Which excitation classes a density-matrix bound needs: trifluoroethylene (C₂HF₃) with C1–H at 1.3 Å, (10e, 9o)

The model geometry is planar Cs, with these bond lengths in Å: C1–F1 1.33; C1–C2 1.32; C2–F2 1.32; C2–F3 1.32; C1–H 1.08. Angles: F1–C1–C2 122°, F2–C2–C1 127°, F3–C2–C1 122°, H–C1–C2 123°. Dihedral: F1–C1–C2–F2 0°. From there C1–H is set to 1.3 Å, the pieces moving rigidly. H is the Coulomb Hamiltonian of 10 electrons in the 9 natural orbitals of a ¹A′ CASSCF/6-31G solution, with 15 inner orbitals (13 a′, 2 a″) kept full. This finite model is defined by its integrals in double precision, and its lower bounds say nothing about the continuum.

Orbitals (Cs labels; main atomic weights):
1 (a″): F2 2pπ
2 (a′): σ(C1–F1); F1 2p 67%, C1 2p 18%
3 (a′): σ(C2–F2); F2 2p 66%, C2 2p 21%
4 (a′): σ(C1–H); H 1s 43%, C1 2p 39%
5 (a″): mixed π; C1 2p 51%, C2 2p 43%
6 (a″): π*(C1–C2); C2 2p 46%, C1 2p 45%
7 (a′): σ*(C1–H); H 1s 51%, C1 2s 23%
8 (a′): σ*(C2–F2); C2 2p 26%, F2 2p 18%, C2 2s 14%, non-valence 10%
9 (a′): σ*(C1–F1); C1 2p 39%, F1 2p 14%, C2 2p 9%

The determinant Φ with occupations |222220000⟩ lies at −374.4186 hartree. E is H's lowest singlet eigenvalue, in millihartree (mEh) from there, and −E will be called the correlation energy. If operators are sorted by whether each index is filled or empty in Φ, which classes tighten the lower bound?

Energy bounds are rounded outwards (lower ones down, upper ones up). The gaps and percentages that follow come from the printed numbers.

⟨H⟩ is linear in the one- and two-electron density matrices (the moments), so its minimum under conditions that every state obeys is a lower bound, here certified in interval arithmetic. The minimizing moments are called the optimum. With annihilators a, occupations n = a†a and their total N, ⟨B†B⟩ ≥ 0 for any linear combination B of monomials aa (D), a†a† (Q) or a†a (G). For aaa (T1) or a†aa (T2), the three-electron terms cancel in ⟨B†B + BB†⟩ ≥ 0. The moments are spin-invariant, and obey the sum rules ⟨X(N − 10)⟩ = ⟨XS_z⟩ = 0 for X = 1 or a†a.

Full CI (2,688 ¹A′ functions) gives a state Ψ with the leading weights |222220000⟩ 0.911, |222202000⟩ 0.039, |222020200⟩ 0.013, |220220020⟩ 0.0052, |222111100⟩ 0.0035, |202220002⟩ 0.0030 and occupations 1.995, 1.975, 1.974, 1.961, 1.912, 0.093, 0.040, 0.028, 0.023. Ψ proves E ≤ −122.175 and is numerically exact, so a lower bound's gap to that is its own slack. DQG gives E ≥ −133.42 in 0.8 s, a gap of 11.245 mEh, or 9.2% of the correlation energy.

Write o for an annihilator on the filled orbitals 1, 2, 3, 4 and 5, and v for one on the empty 6, 7, 8 and 9. The column Φ has ⟨B†B⟩, or ⟨B†B + BB†⟩, in Φ for a monomial B on distinct spin orbitals. Moments are uncertified. Barring one class of monomials from the B of DQG gives:
class | monomials | Φ | E ≥ without it | factor on the gap
oo (D) | C(10,2) = 45 | 1 | −137.35 | ×1.35
ov (D) | 10×8 = 80 | 0 | −134.87 | ×1.13
vv (D) | C(8,2) = 28 | 0 | −137.52 | ×1.36
o†o† (Q) | C(10,2) = 45 | 0 | −138.41 | ×1.44
o†v† (Q) | 10×8 = 80 | 0 | −136.71 | ×1.29
v†v† (Q) | C(8,2) = 28 | 1 | −137.24 | ×1.34
o†o (G) | 10×10 = 100 | 0 | −323 | ×17.9
o†v (G) | 10×8 = 80 | 0 | −376 | ×22.6
v†o (G) | 8×10 = 80 | 1 | −331 | ×18.6
v†v (G) | 8×8 = 64 | 0 | −382 | ×23.1

Without vv, the optimum violates D, for example on orbitals 5 [mixed π], 6 [π*(C1–C2)] and 9 [σ*(C1–F1)]. Take B₁ = a₅↓a₅↑, B₂ = a₆↓a₆↑ and B₃ = a₉↓a₉↑.
rounded mean of | Ψ | optimum
B₁†B₁ = n₅↑n₅↓ | 0.953 | 0.948
B₂†B₂ = n₆↑n₆↓ | 0.041 | 0.047
B₃†B₃ = n₉↑n₉↓ | 0.005 | 0.004
B₁†B₂ = a†₅↑a†₅↓a₆↓a₆↑ | −0.197 | −0.206
B₁†B₃ = a†₅↑a†₅↓a₉↓a₉↑ | −0.005 | −0.036
B₂†B₃ = a†₆↑a†₆↓a₉↓a₉↑ | 0.001 | −0.007
For B = B₁ + 3B₂ + 3B₃, the last column gives ⟨B†B⟩ = 0.948 + 9×0.047 + 9×0.004 − 6×0.206 − 6×0.036 − 18×0.007 = −0.171, against 0.173 in Ψ.

Without o†o†, the optimum violates Q, for example on orbitals 3 [σ(C2–F2)], 5 [mixed π] and 6 [π*(C1–C2)]. Take B₁ = a†₆↑a†₆↓, B₂ = a†₅↑a†₅↓ and B₃ = a†₃↑a†₃↓.
rounded mean of | Ψ | optimum
B₁†B₁ = (1−n₆↑)(1−n₆↓) = 1 − n₆↑ − n₆↓ + n₆↑n₆↓ | 0.948 | 0.945
B₂†B₂ = (1−n₅↑)(1−n₅↓) = 1 − n₅↑ − n₅↓ + n₅↑n₅↓ | 0.041 | 0.041
B₃†B₃ = (1−n₃↑)(1−n₃↓) = 1 − n₃↑ − n₃↓ + n₃↑n₃↓ | 0.010 | 0.008
B₁†B₂ = a₆↓a₆↑a†₅↑a†₅↓ = a†₅↑a†₅↓a₆↓a₆↑ | −0.197 | −0.203
B₁†B₃ = a₆↓a₆↑a†₃↑a†₃↓ = a†₃↑a†₃↓a₆↓a₆↑ | −0.005 | −0.021
B₂†B₃ = a₅↓a₅↑a†₃↑a†₃↓ = a†₃↑a†₃↓a₅↓a₅↑ | 0.001 | −0.015
For B = B₁ + 4B₂ + 3B₃, the last column gives ⟨B†B⟩ = 0.945 + 16×0.041 + 9×0.008 − 8×0.203 − 6×0.021 − 24×0.015 = −0.437, against 0.112 in Ψ.

Without v†v, the optimum violates G, for example on orbitals 5 [mixed π], 6 [π*(C1–C2)], 8 [σ*(C2–F2)] and 9 [σ*(C1–F1)]. Take B₁ = a†₅↑a₈↓ and B₂ = a†₆↑a₉↓.
rounded mean of | Ψ | optimum
B₁†B₁ = (1−n₅↑)n₈↓ = n₈↓ − n₅↑n₈↓ | 0.001 | 0.036
B₂†B₂ = (1−n₆↑)n₉↓ = n₉↓ − n₆↑n₉↓ | 0.010 | −0.027
B₁†B₂ = a†₈↓a₅↑a†₆↑a₉↓ = −a†₆↑a†₈↓a₉↓a₅↑ | 0.000 | −0.133
The last column's −0.027 for B₂ is already impossible, and the cross term makes it worse. For B = B₁ + B₂, ⟨B†B⟩ = 0.036 − 0.027 − 2×0.133 = −0.257, against 0.011 in Ψ.

Now add one three-index class to DQG. An eigenvalue is the least value of a condition's mean square over B with coefficients of norm 1, here at the DQG optimum (– if above −10⁻⁵).
class | monomials | Φ | eigenvalue | E ≥ | gap closed
ooo (T1) | C(10,3) = 120 | 1 | – | −133.42 | 0%
oov (T1) | C(10,2)×8 = 360 | 0 | −0.0058 | −130.02 | 30%
ovv (T1) | 10×C(8,2) = 280 | 0 | −0.0066 | −130.05 | 30%
vvv (T1) | C(8,3) = 56 | 1 | – | −133.42 | 0%
o†oo (T2) | 10×C(10,2) = 450 | 0 | −0.0030 | −132.93 | 4.4%
o†ov (T2) | 10×10×8 = 800 | 0 | −0.0061 | −129.07 | 39%
o†vv (T2) | 10×C(8,2) = 280 | 1 | – | −133.42 | 0%
v†oo (T2) | 8×C(10,2) = 360 | 1 | – | −133.42 | 0%
v†ov (T2) | 8×10×8 = 640 | 0 | −0.0057 | −130.13 | 29%
v†vv (T2) | 8×C(8,2) = 224 | 0 | −0.0021 | −133.28 | 1.2%

Within o†ov, the DQG optimum violates T2, for example on orbitals 4 [σ(C1–H)], 5 [mixed π], 6 [π*(C1–C2)] and 7 [σ*(C1–H)]. Take B₁ = a†₄↓a₇↓a₅↑ and B₂ = a†₄↓a₆↓a₄↑ (braces are anticommutators).
rounded mean of | Ψ | DQG
{B₁†, B₁} = (1−n₄↓)n₅↑n₇↓ + n₄↓(1−n₅↑)(1−n₇↓) = n₄↓ − n₄↓n₅↑ − n₄↓n₇↓ + n₅↑n₇↓ | 0.0557 | 0.0562
{B₂†, B₂} = n₄↑(1−n₄↓)n₆↓ + (1−n₄↑)n₄↓(1−n₆↓) | 0.0030 | 0.0003
{B₁†, B₂} = [(1−n₄↓) + n₄↓]a†₅↑a†₇↓a₆↓a₄↑ = a†₅↑a†₇↓a₆↓a₄↑ | −0.0093 | −0.0128
In the last column the cross term's size exceeds the Cauchy–Schwarz limit √(0.0562×0.0003) = 0.0041. For B = B₁ + 3B₂, ⟨B†B + BB†⟩ = 0.0562 + 9×0.0003 − 6×0.0128 = −0.0179, against 0.0269 in Ψ. Alone, this 2×2 block gives E ≥ −133.22, closing 1.8% of the gap.

Two classes in the same B also bring their cross terms. The best six of the 21 pairs within T1 or T2:
pair | their separate shares | E ≥ | gap closed
o†ov with v†vv | 39% and 1.2% | −126.90 | 58%
o†oo with v†ov | 4.4% and 29% | −127.04 | 57%
o†ov with v†ov | 39% and 29% | −127.30 | 54%
o†ov with v†oo | 39% and 0% | −127.31 | 54%
oov with ovv | 30% and 30% | −127.50 | 53%
ooo with ovv | 0% and 30% | −127.73 | 51%

Across o†ov and v†vv, the DQG optimum violates T2, for example on orbitals 4 [σ(C1–H)], 5 [mixed π], 6 [π*(C1–C2)] and 7 [σ*(C1–H)]. Take B₁ = a†₆↓a₇↓a₇↑, B₂ = a†₅↑a₇↑a₄↑ and B₃ = a†₅↓a₇↑a₄↓.
rounded mean of | Ψ | DQG
{B₁†, B₁} = (1−n₆↓)n₇↑n₇↓ + n₆↓(1−n₇↑)(1−n₇↓) = n₆↓ − n₆↓n₇↑ − n₆↓n₇↓ + n₇↑n₇↓ | 0.0575 | 0.0562
{B₂†, B₂} = n₄↑(1−n₅↑)n₇↑ + (1−n₄↑)n₅↑(1−n₇↑) | 0.0041 | 0.0023
{B₃†, B₃} = n₄↓(1−n₅↓)n₇↑ + (1−n₄↓)n₅↓(1−n₇↑) | 0.0046 | 0.0022
{B₁†, B₂} = −[n₇↑ + (1−n₇↑)]a†₅↑a†₇↓a₆↓a₄↑ = −a†₅↑a†₇↓a₆↓a₄↑ | 0.0093 | 0.0128
{B₁†, B₃} = −[n₇↑ + (1−n₇↑)]a†₅↓a†₇↓a₆↓a₄↓ = −a†₅↓a†₇↓a₆↓a₄↓ | 0.0104 | 0.0119
{B₂†, B₃} = −[n₇↑ + (1−n₇↑)]a†₄↑a†₅↓a₅↑a₄↓ = −a†₄↑a†₅↓a₅↑a₄↓ | 0.0019 | 0.0009
For B = B₁ − 2B₂ − 2B₃, the last column gives ⟨B†B + BB†⟩ = 0.0562 + 4×0.0023 + 4×0.0022 − 4×0.0128 − 4×0.0119 + 8×0.0009 = −0.0174, against 0.0287 in Ψ. Alone, this 3×3 block gives E ≥ −133.35, closing 0.6% of the gap.

Across o†oo and v†ov, the DQG optimum violates T2, for example on orbitals 4 [σ(C1–H)], 5 [mixed π], 6 [π*(C1–C2)], 7 [σ*(C1–H)] and 9 [σ*(C1–F1)]. Take B₁ = a†₅↓a₄↓a₄↑, B₂ = a†₆↑a₉↑a₄↑ and B₃ = a†₆↑a₇↑a₄↑.
rounded mean of | Ψ | DQG
{B₁†, B₁} = n₄↑n₄↓(1−n₅↓) + (1−n₄↑)(1−n₄↓)n₅↓ = n₅↓ + n₄↑n₄↓ − n₄↑n₅↓ − n₄↓n₅↓ | 0.0568 | 0.0576
{B₂†, B₂} = n₄↑(1−n₆↑)n₉↑ + (1−n₄↑)n₆↑(1−n₉↑) | 0.0108 | 0.0106
{B₃†, B₃} = n₄↑(1−n₆↑)n₇↑ + (1−n₄↑)n₆↑(1−n₇↑) | 0.0044 | 0.0022
{B₁†, B₂} = [n₄↑ + (1−n₄↑)]a†₄↓a†₆↑a₉↑a₅↓ = a†₄↓a†₆↑a₉↑a₅↓ | −0.0015 | 0.0000
{B₁†, B₃} = [n₄↑ + (1−n₄↑)]a†₄↓a†₆↑a₇↑a₅↓ = a†₄↓a†₆↑a₇↑a₅↓ | −0.0093 | −0.0128
{B₂†, B₃} = [n₄↑(1−n₆↑) − (1−n₄↑)n₆↑]a†₉↑a₇↑ = (n₄↑ − n₆↑)a†₉↑a₇↑ | −0.0043 | −0.0046
For B = B₁ + B₂ + 3B₃, the last column gives ⟨B†B + BB†⟩ = 0.0576 + 0.0106 + 9×0.0022 + 2×0.0000 − 6×0.0128 − 6×0.0046 = −0.0164, against 0.0226 in Ψ. Alone, this 3×3 block gives E ≥ −133.28, closing 1.2% of the gap.

From the best pair, classes are added according to the eigenvalue that they expose at the last optimum.
added | eigenvalue | spin-adapted operators | E ≥ | gap over −E | DQG gap closed | seconds
o†ov, v†vv | −0.0088 | 388 | −126.90 | 3.9% | 58% | 1.5
v†oo | −0.0092 | 528 | −124.98 | 2.3% | 75% | 1.9
v†ov | −0.0030 | 768 | −123.670 | 1.2% | 87% | 4.8
o†oo | −0.00040 | 943 | −122.860 | 0.56% | 94% | 8.3
o†vv | −0.00018 | 1053 | −122.446 | 0.22% | 98% | 11
ooo, oov, ovv, vvv | not calculated | 1377 | −122.446 | 0.22% | 98% | 12

With 28% of the operators, o†ov and v†vv bring 59% of what all of T1 and T2 bring.